A particle in a wavy disc with the harmonics 2, 4 and 5

A hard wall follows (1.5ρ cos t, ρ sin t), with ρ = 1 − 0.15 cos 2t − 0.05 cos 4t + 0.05 cos 5t. Bound the lowest eigenvalue λ of the continuum −∇² inside.

Bounds, including those on the sums u and v, are rounded outwards (lower ones down, upper ones up). Percentages come from the printed bounds.

The area is 1.520625π, so Faber–Krahn gives λ ≥ 3.803. In polar coordinates, these two sums solve −∇²ψ = k²ψ exactly, for k = 1.93 and 2.03:

u = J₀(1.93r) − 0.01 J₁(1.93r) cos θ + 0.29 J₂(1.93r) cos 2θ − 0.31 J₃(1.93r) cos 3θ − 0.8 J₄(1.93r) cos 4θ + 2.2 J₅(1.93r) cos 5θ
v = J₀(2.03r) + 0.1 J₁(2.03r) cos θ + 0.15 J₂(2.03r) cos 2θ − 0.03 J₃(2.03r) cos 3θ − J₄(2.03r) cos 4θ + 2.2 J₅(2.03r) cos 5θ

Along the part of the wall that symmetry doesn't repeat, with each term rounded to three decimals and left out if that gives zero:

t | r, θ | u on the wall | v on the wall
0° | 1.275, 0.0° | −0.029 − 0.005 + 0.128 − 0.065 − 0.056 + 0.040 = 0.013 | −0.091 + 0.047 + 0.069 − 0.007 − 0.083 + 0.050 = −0.015
15° | 1.263, 10.1° | −0.017 − 0.005 + 0.119 − 0.055 − 0.041 + 0.024 = 0.025 | −0.080 + 0.047 + 0.064 − 0.006 − 0.061 + 0.030 = −0.006
30° | 1.262, 21.1° | −0.016 − 0.005 + 0.094 − 0.029 − 0.005 − 0.010 = 0.029 | −0.079 + 0.045 + 0.051 − 0.003 − 0.008 − 0.013 = −0.007
45° | 1.293, 33.7° | −0.047 − 0.004 + 0.050 + 0.013 + 0.041 − 0.042 = 0.011 | −0.109 + 0.039 + 0.027 + 0.001 + 0.061 − 0.052 = −0.033
60° | 1.289, 49.1° | −0.042 − 0.003 − 0.018 + 0.056 + 0.056 − 0.017 = 0.032 | −0.104 + 0.031 − 0.010 + 0.006 + 0.082 − 0.022 = −0.017
75° | 1.201, 68.1° | 0.046 − 0.002 − 0.087 + 0.052 − 0.002 + 0.029 = 0.036 | −0.017 + 0.019 − 0.047 + 0.006 − 0.003 + 0.036 = −0.006
90° | 1.100, 90.0° | 0.154 − 0.110 − 0.034 = 0.010 | 0.092 − 0.060 − 0.050 = −0.018
105° | 1.100, 111.9° | 0.154 + 0.002 − 0.079 − 0.042 − 0.001 − 0.019 = 0.015 | 0.092 − 0.021 − 0.043 − 0.005 − 0.002 − 0.024 = −0.003
120° | 1.232, 130.9° | 0.015 + 0.003 − 0.018 − 0.051 + 0.048 + 0.014 = 0.011 | −0.048 − 0.033 − 0.010 − 0.005 + 0.071 + 0.018 = −0.007
135° | 1.384, 146.3° | −0.129 + 0.004 + 0.052 − 0.015 + 0.052 + 0.056 = 0.020 | −0.189 − 0.034 + 0.028 − 0.002 + 0.076 + 0.070 = −0.051
150° | 1.383, 158.9° | −0.128 + 0.004 + 0.100 + 0.035 − 0.007 + 0.015 = 0.019 | −0.188 − 0.038 + 0.053 + 0.004 − 0.011 + 0.019 = −0.161
165° | 1.225, 169.9° | 0.021 + 0.005 + 0.116 + 0.051 − 0.037 − 0.021 = 0.135 | −0.042 − 0.049 + 0.062 + 0.006 − 0.055 − 0.027 = −0.105
180° | 1.125, 180.0° | 0.126 + 0.006 + 0.113 + 0.049 − 0.036 − 0.023 = 0.235 | 0.064 − 0.054 + 0.062 + 0.005 − 0.054 − 0.029 = −0.006

A fine grid with a bound on the second derivative proves u ≥ 0.0094 and v ≤ −0.0010 on the whole wall. As v(0) = 1, a nodal domain of v lies inside, so λ ≤ 2.03² = 4.1209. If u were negative somewhere inside, that nodal domain would have the level 1.93², and so by Faber–Krahn an area of at least 1.552π. The area 1.520625π is too small. So u is positive, and by Barta λ ≥ 1.93² = 3.7249, which falls short of the first bound. Linear programs for the coefficients, which must leave a margin for the gaps in the grid, give:

highest order | lower | upper | gap/upper | time
0 | 2.91 | 4.94 | 41% | 0.2 s
1 | 3.16 | 4.78 | 34% | 0.4 s
2 | 3.32 | 4.44 | 25% | 0.4 s
4 | 3.60 | 4.24 | 15% | 0.4 s
7 | 3.83 | 4.07 | 5.9% | 0.5 s
11 | 3.90 | 4.02 | 3.0% | 1.4 s
17 | 3.925 | 3.993 | 1.7% | 2.0 s

The best lower bound, 3.925, beats Faber–Krahn by 3.2%.